A wire network of nine cells at flux 2/5 per square

· 1 · · ·
· 2 · · ·
3 3 3 4 ·
5 6 7 7 8
· · · 9 ·

Equal digits mark the unit squares of one cell, and thin wires follow the cells' outlines. With f = 2/5 flux quanta per square, bound the lowest eigenvalue λ of (−i d/ds − a)², where a is the vector potential along a wire and junctions are Kirchhoff. In a superconductor, λ sets the Little–Parks shift of Tc.

Bounds are rounded outwards (lower ones down, upper ones up). Percentages come from the printed bounds.

From the picture's lower left corner, the junctions are at A(1, 4), B(2, 4), C(1, 3), D(2, 3), E(3, 3), F(0, 2), G(1, 2), H(2, 2), I(3, 2), J(4, 2), K(1, 1), L(2, 1), M(3, 1), N(4, 1). A ring of length P whose flux is δ from an integer costs at least (2πδ/P)². Share out each wire's kinetic energy among rings:

cells enclosed | wires | P | flux | level | share | share×level ≥
1 | AB AB′ | 4 | 2/5 | π²/25 | 1/4 | 0.0986
2 | AB AC BD CD | 4 | 2/5 | π²/25 | 1/4 | 0.0986
4 | EI EJ IJ | 4 | 2/5 | π²/25 | 1/4 | 0.0986
5 | FG FK GK | 4 | 2/5 | π²/25 | 1/4 | 0.0986
6 | GH GK HL KL | 4 | 2/5 | π²/25 | 1/4 | 0.0986
8 | JN JN′ | 4 | 2/5 | π²/25 | 1/4 | 0.0986
9 | MN MN′ | 4 | 2/5 | π²/25 | 1/4 | 0.0986
2, 3 | AB AC BD CF DE EI FG GH HI | 10 | 8/5 | 4π²/625 | 1/4 | 0.0157
3, 5 | CD CF DE EI FK GH GK HI | 10 | 8/5 | 4π²/625 | 1/4 | 0.0157
3, 4, 7 | CD CF DE EJ FG GH HL JN LM MN | 12 | 12/5 | π²/225 | 1/4 | 0.0109
3, 6, 7 | CD CF DE EI FG GK IJ JN KL LM MN | 12 | 12/5 | π²/225 | 1/4 | 0.0109
7, 8, 9 | HI HL IJ JN′ LM MN′ | 10 | 8/5 | 4π²/625 | 1/2 | 0.0315

No wire's shares may exceed 1 in all, and each wire collects share×level from every ring through it. The phase θ is for later.

wire | cells beside it | ℓ | θ = 2πf∫x dy | share used | cost per probability
AB | 1, 2 | 1 | 0 | 3/4 | 0.0986 + 0.0986 + 0.0157 = 0.2129
AB′ | 1 | 3 | −4π/5 | 1/4 | 0.0986
AC | 2 | 1 | −4π/5 | 1/2 | 0.0986 + 0.0157 = 0.1143
BD | 2 | 1 | −8π/5 | 1/2 | 0.0986 + 0.0157 = 0.1143
CD | 2, 3 | 1 | 0 | 1 | 0.0986 + 0.0157 + 0.0109 + 0.0109 = 0.1361
CF | 3 | 2 | 0 | 1 | 0.0157 + 0.0157 + 0.0109 + 0.0109 = 0.0532
DE | 3 | 1 | 0 | 1 | 0.0157 + 0.0157 + 0.0109 + 0.0109 = 0.0532
EI | 3, 4 | 1 | −12π/5 | 1 | 0.0986 + 0.0157 + 0.0157 + 0.0109 = 0.1409
EJ | 4 | 2 | −16π/5 | 1/2 | 0.0986 + 0.0109 = 0.1095
FG | 3, 5 | 1 | 0 | 1 | 0.0986 + 0.0157 + 0.0109 + 0.0109 = 0.1361
FK | 5 | 2 | 0 | 1/2 | 0.0986 + 0.0157 = 0.1143
GH | 3, 6 | 1 | 0 | 1 | 0.0986 + 0.0157 + 0.0157 + 0.0109 = 0.1409
GK | 5, 6 | 1 | −4π/5 | 1 | 0.0986 + 0.0986 + 0.0157 + 0.0109 = 0.2238
HI | 3, 7 | 1 | 0 | 1 | 0.0157 + 0.0157 + 0.0315 = 0.0629
HL | 6, 7 | 1 | −8π/5 | 1 | 0.0986 + 0.0109 + 0.0315 = 0.1410
IJ | 4, 7 | 1 | 0 | 1 | 0.0986 + 0.0109 + 0.0315 = 0.1410
JN | 7, 8 | 1 | −16π/5 | 3/4 | 0.0986 + 0.0109 + 0.0109 = 0.1204
JN′ | 8 | 3 | −4π | 3/4 | 0.0986 + 0.0315 = 0.1301
KL | 6 | 1 | 0 | 1/2 | 0.0986 + 0.0109 = 0.1095
LM | 7 | 1 | 0 | 1 | 0.0109 + 0.0109 + 0.0315 = 0.0533
MN | 7, 9 | 1 | 0 | 3/4 | 0.0986 + 0.0109 + 0.0109 = 0.1204
MN′ | 9 | 3 | 4π/5 | 3/4 | 0.0986 + 0.0315 = 0.1301

The cheapest wire bounds the whole, so λ ≥ 0.0532, set by CF and DE. From above, London's trial state has constant modulus. If its phase winds (0, 1, 1, 0, 0, 1, 1, 0, 0) times around the cells, its loop currents 2πj obey Kirchhoff's equations, with lengths as resistances and winding − flux as the source:

4j₁ − j₂ = −2/5
−j₁ + 4j₂ − j₃ = 1 − 2/5
−j₂ + 8j₃ − j₄ − j₅ − j₆ − j₇ = 1 − 6/5
−j₃ + 4j₄ − j₇ = −2/5
−j₃ + 4j₅ − j₆ = −2/5
−j₃ − j₅ + 4j₆ − j₇ = 1 − 2/5
−j₃ − j₄ − j₆ + 6j₇ − j₈ − j₉ = 1 − 4/5
−j₇ + 4j₈ = −2/5
−j₇ + 4j₉ = −2/5

Thus j ≈ (−0.06761, 0.12956, −0.01416, −0.10299, −0.07124, 0.12920, 0.00219, −0.09945, −0.09945), and Σj×(right side) ≈ 0.3348. Times 4π², over the total length 31, this gives λ ≤ 0.4264. The windings (0, 1, 1, 0, 1, 0, 1, 0, 0) give the next-lowest value, 0.4364.

Solving on each wire gives an exact count. The levels below k² number Σ⌊kℓ/π⌋ plus the negative pivots of the Hermitian matrix with diagonal Σ cot kℓ and off-diagonals −Σexp(iθ)/sin kℓ.

Here every kℓ is below π, so only the pivots count.

k | pivots, A to N | count
0.5796 | 2.89, 2.41, 2.11, 2.44, 2.12, 1.55, 2.43, 3.21, 1.60, 2.03, 1.91, 1.83, 1.07, 0.00031 | 0
0.5797 | 2.88, 2.41, 2.11, 2.44, 2.12, 1.54, 2.42, 3.21, 1.59, 2.02, 1.91, 1.83, 1.06, −0.012 | 1

The count gives 0.33593 ≤ λ ≤ 0.33606. The rings reach 16% of that upper bound, and London's exceeds it by 27%.

The three methods at this and other fields:

flux f | rings' bound, best shares | λ | London's bound | windings
1/16 | 0.0210 | 0.0405 to 0.0406 | 0.0415 | (0, 0, 0, 0, 0, 0, 0, 0, 0)
1/8 | 0.0508 | 0.0892 to 0.0893 | 0.104 | (0, 0, 1, 0, 0, 0, 0, 0, 0)
3/16 | 0.0676 | 0.143 to 0.144 | 0.162 | (0, 0, 1, 0, 0, 0, 1, 0, 0)
1/4 | 0.0684 | 0.172 to 0.173 | 0.180 | (0, 0, 1, 0, 0, 0, 1, 0, 0)
3/8 | 0.0686 | 0.317 to 0.318 | 0.405 | (0, 0, 2, 0, 0, 0, 1, 0, 0)
2/5 | 0.0535 | 0.33593 to 0.33606 | 0.427 | (0, 1, 1, 0, 0, 1, 1, 0, 0)
1/2 | 0.108 | 0.366 to 0.367 | 0.509 | (0, 1, 1, 1, 1, 0, 1, 0, 1)